TM gap above band 6 of a square photonic crystal of round rods, with plane group p4gm

Light in the plane of an infinite crystal obeys −∇²E = (2πν)² εE, for the field perpendicular to the plane, where ν is 1 over the vacuum wavelength. The cell is spanned by perpendicular vectors of length 1. With centres in fractional coordinates, ε = 9 in discs of radius 0.08 centred at (0.15, 0.65), (0.35, 0.15), (0.65, 0.85) and (0.85, 0.35); ε = 9 in discs of radius 0.04 centred at (0, 0) and (1/2, 1/2); and ε = 1 elsewhere. Bound max ν₆(k) and min ν₇(k) over the Brillouin zone.

Bounds, including that on |k|, are rounded outwards (lower ones down, upper ones up). So are the percentages that bound gap/midgap, which come from the printed bounds on ν.

Wave vectors are listed in the reciprocal basis, so exp(2πi G·r) is periodic for integers G = (h, j), and |G|² = h² + j². The discs fill f = 4×π×0.08² ≈ 0.08042 and 2×π×0.04² ≈ 0.01005 of the cell. So ε has mean 1.724 and Fourier coefficients 8 × Σ f F S, where F = 2J₁(x)/x at x = 2π|G| × radius, and S is the mean of exp(−2πi G·r) over the centres. These are the first few, with each entry calculated from unrounded values:

G | G² | x | F | S | coefficient
(1, 0) | 1 | 0.50, 0.25 | 0.969, 0.992 | 0, 0 | 0
(1, 1) | 2 | 0.71, 0.36 | 0.938, 0.984 | −0.345, 1 | −0.129
(2, 0) | 4 | 1.01, 0.50 | 0.879, 0.969 | −0.309, 1 | −0.097
(2, 1) | 5 | 1.12, 0.56 | 0.850, 0.961 | 0.769, 0 | 0.421
(2, 2) | 8 | 1.42, 0.71 | 0.768, 0.938 | 0.095, 1 | 0.123
(3, 0) | 9 | 1.51, 0.75 | 0.741, 0.931 | 0, 0 | 0
(3, 1) | 10 | 1.59, 0.79 | 0.716, 0.923 | 0.559, 1 | 0.332

Write [g] for a function's matrix in the kept plane waves. Ritz's method, with [ε], gives upper bounds. By Cauchy–Schwarz, multiplication by a positive g is at least the operator that is [1/g]⁻¹ on those waves and 0 on the rest. Apply that to g = c − ε, with a constant c > 9. The omitted waves then decouple and see ε = c. So replacing [ε] by c − [1/g]⁻¹ gives lower bounds, so long as each omitted wave has |k + G|² ≥ cν².

Symmetry and time reversal leave 1/8 of the zone, a triangle with corners Γ = (0, 0), X = (1/2, 0) and M = (1/2, 1/2). There |k| ≤ 0.708, so c = (least omitted |G| − 0.708)²/1.28², rounded down, serves up to ν = 1.28. Where a coarse search puts the edges:

waves | next G² | c | ν₆ at Γ | ν₇ at (1/8, 0) | time
13 | 5 | 1.42 | ≤ 1.086, no lower bound | ≤ 1.167, no lower bound | 4 ms
45 | 16 | 6.61 | ≤ 1.019, no lower bound | ≤ 1.142, no lower bound | 4 ms
137 | 45 | 21.9 | [0.937, 0.979] | [1.098, 1.124] | 25 ms
349 | 113 | 60 | [0.9664, 0.9725] | [1.1141, 1.1177] | 0.2 s

With 349 waves, the symmetry points and corners have:

k | vacuum ν² | ν₆ | ν₇
Γ | 0, 1 (×4), 2 (×4) | [0.966, 0.973] | [1.117, 1.122]
X | 1/4 (×2), 5/4 (×4), 9/4 (×2) | [0.889, 0.894] | [1.149, 1.154]
M | 1/2 (×4), 5/2 (×8) | [0.909, 0.915] | [1.190, 1.195]

The quadratic form is convex in k. So on a triangle, the top Ritz value in the centre's six lowest states is greatest at a corner, and bounds ν₆ from above. Five triangles give ν₆ ≤ 0.9793:

corners | its ν there
Γ, (1/8, 0), (1/8, 1/8) | 0.9793, 0.9664, 0.9622
(1/8, 0), (1/4, 0), (1/8, 1/8) | 0.9662, 0.9475, 0.9627
(1/8, 1/8), (1/4, 0), (1/4, 1/4) | 0.9597, 0.9550, 0.9353
(1/4, 0), X, (1/4, 1/4) | 0.9495, 0.9110, 0.9513
(1/4, 1/4), X, M | 0.9375, 0.9330, 0.9521

For ν₇, take the lower-bound form, replace it by its tangent in k at the centre, and add a large penalty, of rank six, on its own six lowest states there. The least eigenvalue is then at most ν₇², and concave in k, so it's least at a corner. Five triangles give ν₇ ≥ 1.1036:

corners | its ν there
Γ, (1/4, 0), (1/8, 1/8) | 1.1079, 1.1043, 1.1100
(1/8, 1/8), (1/4, 0), (1/4, 1/4) | 1.1101, 1.1036, 1.1223
(1/4, 0), X, (1/4, 1/4) | 1.1074, 1.1273, 1.1133
(1/4, 1/4), X, (1/2, 1/4) | 1.1150, 1.1240, 1.1630
(1/4, 1/4), (1/2, 1/4), M | 1.1168, 1.1634, 1.1748

Now bisect the worst cell repeatedly, each half keeping its parent's bound if that is better.

triangles | max ν₆ ≤ | min ν₇ ≥ | gap/midgap ≥ | time
1 + 1 | 1.0414 | 1.0252 | not proved | 60 ms
5 + 5 | 0.9793 | 1.1036 | 11.9% | 0.4 s
20 + 20 | 0.9725 | 1.1118 | 13.3% | 1.6 s
20 + 80 | 0.9725 | 1.1136 | 13.5% | 5.5 s

So 0.9725 < ν < 1.1136 has no TM mode. Conversely ν₆ ≥ 0.9664 at Γ and ν₇ ≤ 1.1177 at (1/8, 0), which encloses both edges and limits the ratio to 14.6%. Before rounding, the cutoff's uncertainty in those two levels makes up 95% of the enclosures' combined width. Those two Ritz states hold 66% and 29% of their electric energy where ε = 9.

TE modes fill this gap: band 5 runs from below 0.934 at Γ to above 1.279 at M.

With 145 waves and other sizes:

radius | max ν₆ | min ν₇
0.065, 0.025 | [1.038, 1.107] | [1.153, 1.187]
0.075, 0.035 | [0.952, 1.022] | [1.111, 1.149]
0.085, 0.045 | [0.879, 0.937] | [1.059, 1.099]
0.095, 0.055 | [0.817, 0.861] | [0.999, 1.041]

Raising ε anywhere lowers every frequency, so 1.022 < ν < 1.059 stays free of TM modes even if each radius errs independently by up to 0.005.